Weighted clusters for a compass–Γ-type model on the PtS net, K = (1, 1), Γ = −0.3

Spins 1/2 with Pauli matrices σ = (X, Y, Z) sit on the infinite PtS net (square-planar and tetrahedral sites). Its 3D cell has four sites (A1, A2, B1, B2), and B2(0,1,0) is B2 shifted by (0,1,0) cells. Each cell's eight bonds form two symmetry classes:
class 1, K₁ = 1: x-bonds A1–B1, A1–B2(0,1,0), A2–B1(−1,0,1), A2–B2 (making chains)
class 2, K₂ = 1: y-bonds A1–B1(0,1,0), A2–B2(−1,0,0); z-bonds A1–B2, A2–B1(0,0,1) (making chains)
H = Σ K σᵞᵢσᵞⱼ + Γ Σ (σᵅᵢσᵝⱼ + σᵝᵢσᵅⱼ) counts each bond once, with Γ = −0.3. Here γ is the bond's own axis, and α and β are the other two. Bound the ground-state energy per site, e.

Bounds are rounded outwards (lower ones down, upper ones up). Gaps and percentages come from the printed numbers.

Let k₁, k₂ be the means of ⟨σᵞσᵞ⟩ over each class and g₁, g₂ those of ⟨σᵅσᵝ + σᵝσᵅ⟩ over each class. Then e = k₁ + k₂ − 0.3 g₁ − 0.3 g₂. A symmetry that permutes the bonds' axes permutes X, Y and Z with them, by a rotation that includes time reversal if the permutation is odd. One bond is diagonal in Bell states, with levels −1, −1, 1.6, 0.4. Term by term, e ≥ −2 × 1 = −2.0000.

Any state bounds e from above. These repeat a unit along the given cell vectors, perhaps with commuting or disjoint gates on top, so that interval arithmetic can evaluate them on the infinite lattice.
optimized unit | repeated by | e ≤
eight unentangled spins | (1,0,0) (0,1,1) (0,1,−1) | −1.0619
eight spins with 16 commuting gates exp(−iθSᶻSᶻ), one a bond, in local axes | (1,0,0) (0,1,1) (0,1,−1) | −1.1532
one 16-site cluster | (1,0,1) (1,0,−1) (0,2,0) | −1.1340
one 16-site cluster joined by four 4-site gates | (2,0,0) (1,1,−1) (0,1,1) | −1.1602

For Anderson's cluster bound, spread one cell's total couplings, 4 for k₁, 4 for k₂, −1.2 for g₁ and −1.2 for g₂, over the matching terms in a cluster, to make an operator W. Averaged over its symmetry copies, ⟨W⟩ = 4e in the ground state, so e ≥ λ/4 for its lowest eigenvalue λ. The weights can be tuned, and other terms added with weights that cancel over equivalent places, since neither changes that average. These are five of 38 clusters tried with tuned weights, each the best trade-off of bound and simplicity in its size range, except IV, picked as a weaker contrast:
I, a class-1 bond with three of its six neighbours: A1, B1, B2, A1(0,−1,0), A2(0,0,−1)
II, a class-1 bond with five of its six neighbours: A1, B1, B2, A1(0,−1,0), B1(0,1,0), A2(0,0,−1), B2(0,1,0)
III, a class-1 bond with five of its six neighbours and one further site: A1, B1, B2, A1(0,−1,0), B1(0,1,0), A2(0,0,−1), B2(0,1,0), A1(0,1,0)
IV, an octagon: A1, B1, A2(1,0,−1), B1(1,0,0), A1(1,−1,0), B2(1,0,0), A2(1,0,0), B2
V, a square with four of its eight neighbours and two further sites: A1, B1, A1(0,−1,0), B2, A2, A2(1,0,−1), A2(1,0,0), A2(0,0,−1), B1(0,0,1), B2(0,0,−1)

The table has certified lower bounds on e, with the number of free weights in brackets. The gap is from a row's best bound to the best trial state's energy, relative to that energy's magnitude, 1.1602.
cluster | sites | bonds by class | equal weights | tuned weights | added pair terms | added four-site terms | gap | seconds
I | 5 | 2+3 | −1.3766 | −1.3389 (6) | −1.3137 (39) | −1.3127 (75) | 13% | 0.8
II | 7 | 3+4 | −1.3348 | −1.2900 (10) | −1.2449 (83) | not run | 7.3% | 3
III | 8 | 4+5 | −1.3374 | −1.2768 (14) | −1.2404 (133) | not run | 6.9% | 12
IV | 8 | 4+4 | −1.5094 | −1.5094 (4) | −1.3961 (29) | not run | 20% | 1
V | 10 | 6+6 | −1.3145 | −1.2664 (8) | not run | not run | 9.2% | 4
On III, tuned weights close 34% of the gap from −1.3374 and added pair terms 21%. The 7 sites of II beat the 8 of IV by 0.1512.

Number the sites of V from 1 to 10. Each row's terms share its weight evenly.
for | terms | equal weight | mean in a ground state of that W | tuned weight
k₁ | 1–2, 3–4 | 4/3 | −0.654 | 2.48
k₁ | 2–6, 4–5 | 4/3 | −0.644 | 1.06
k₁ | 7–9, 8–10 | 4/3 | −0.670 | 0.46
k₂ | 1–4, 2–3 | 4/3 | −0.370 | 2.01
k₂ | 2–8, 4–7 | 4/3 | −0.509 | 1.74
k₂ | 5–9, 6–10 | 4/3 | −0.685 | 0.25
g₁ | 1–2, 3–4 | −0.4 | 0.178 | −1.05
g₁ | 2–6, 4–5 | −0.4 | 0.230 | −0.12
g₁ | 7–9, 8–10 | −0.4 | 0.303 | −0.03
g₂ | 1–4, 2–3 | −0.4 | 0.326 | −0.74
g₂ | 2–8, 4–7 | −0.4 | 0.208 | −0.35
g₂ | 5–9, 6–10 | −0.4 | 0.125 | −0.11
Equal weights let k₂ be −0.685 on 5–9 but −0.370 on the equivalent 1–4. Tuning gives these two terms the weights 0.13 and 1.0, and both means become −0.414 in a mixture of the tuned W's lowest states. With these rounded weights, interval Cholesky factorization proves W ≥ −5.0654, so e ≥ −1.2664.

The best lower bound is the table's entry for III with added pair terms, whose certificate isn't printed. So −1.2404 ≤ e ≤ −1.1602, which is 0.0983 to 0.1785 below the unentangled state's −1.0619. Diagonalizing 16 sites with periods (1,0,1) (1,0,−1) (0,2,0) gives an uncertified −1.1632.
uncertified mean | optimum of cluster III | best trial state | difference × coefficient in e
k₁ | −0.7395 | −0.8365 | −0.0970
k₂ | −0.3809 | −0.2488 | 0.1321
g₁ | 0.1014 | 0.0341 | 0.0202
g₂ | 0.2985 | 0.2157 | 0.0248
The last column adds up to 0.0801, which differs from cluster III's gap of 0.0802 owing to rounding.

Retuning cluster III, without added terms, at other values of Γ gives these bounds, beside its uncertified means:
Γ | e ≥ | k₁ | k₂ | g₁ | g₂
−0.9 | −1.6852 | −0.12 | −0.66 | 0.80 | 0.20
−0.7 | −1.5056 | −0.34 | −0.60 | 0.57 | 0.24
−0.5 | −1.3770 | −0.70 | −0.41 | 0.15 | 0.38
−0.1 | −1.1939 | −0.80 | −0.36 | 0.09 | 0.27
0.1 | −1.1877 | −0.80 | −0.36 | −0.07 | −0.25
0.5 | −1.4296 | −0.59 | −0.40 | −0.39 | −0.50
Used as a trial state at another Γ, the original ground state has energy e + (g₁ + g₂)(Γ + 0.3), which can't be below that row's bound. Since e ≤ −1.1602, Γ = 0.1 gives g₁ + g₂ ≥ (−1.1877 + 1.1602)/0.4 ≥ −0.069 and Γ = −0.7 gives g₁ + g₂ ≤ (−1.5056 + 1.1602)/(−0.4) ≤ 0.864.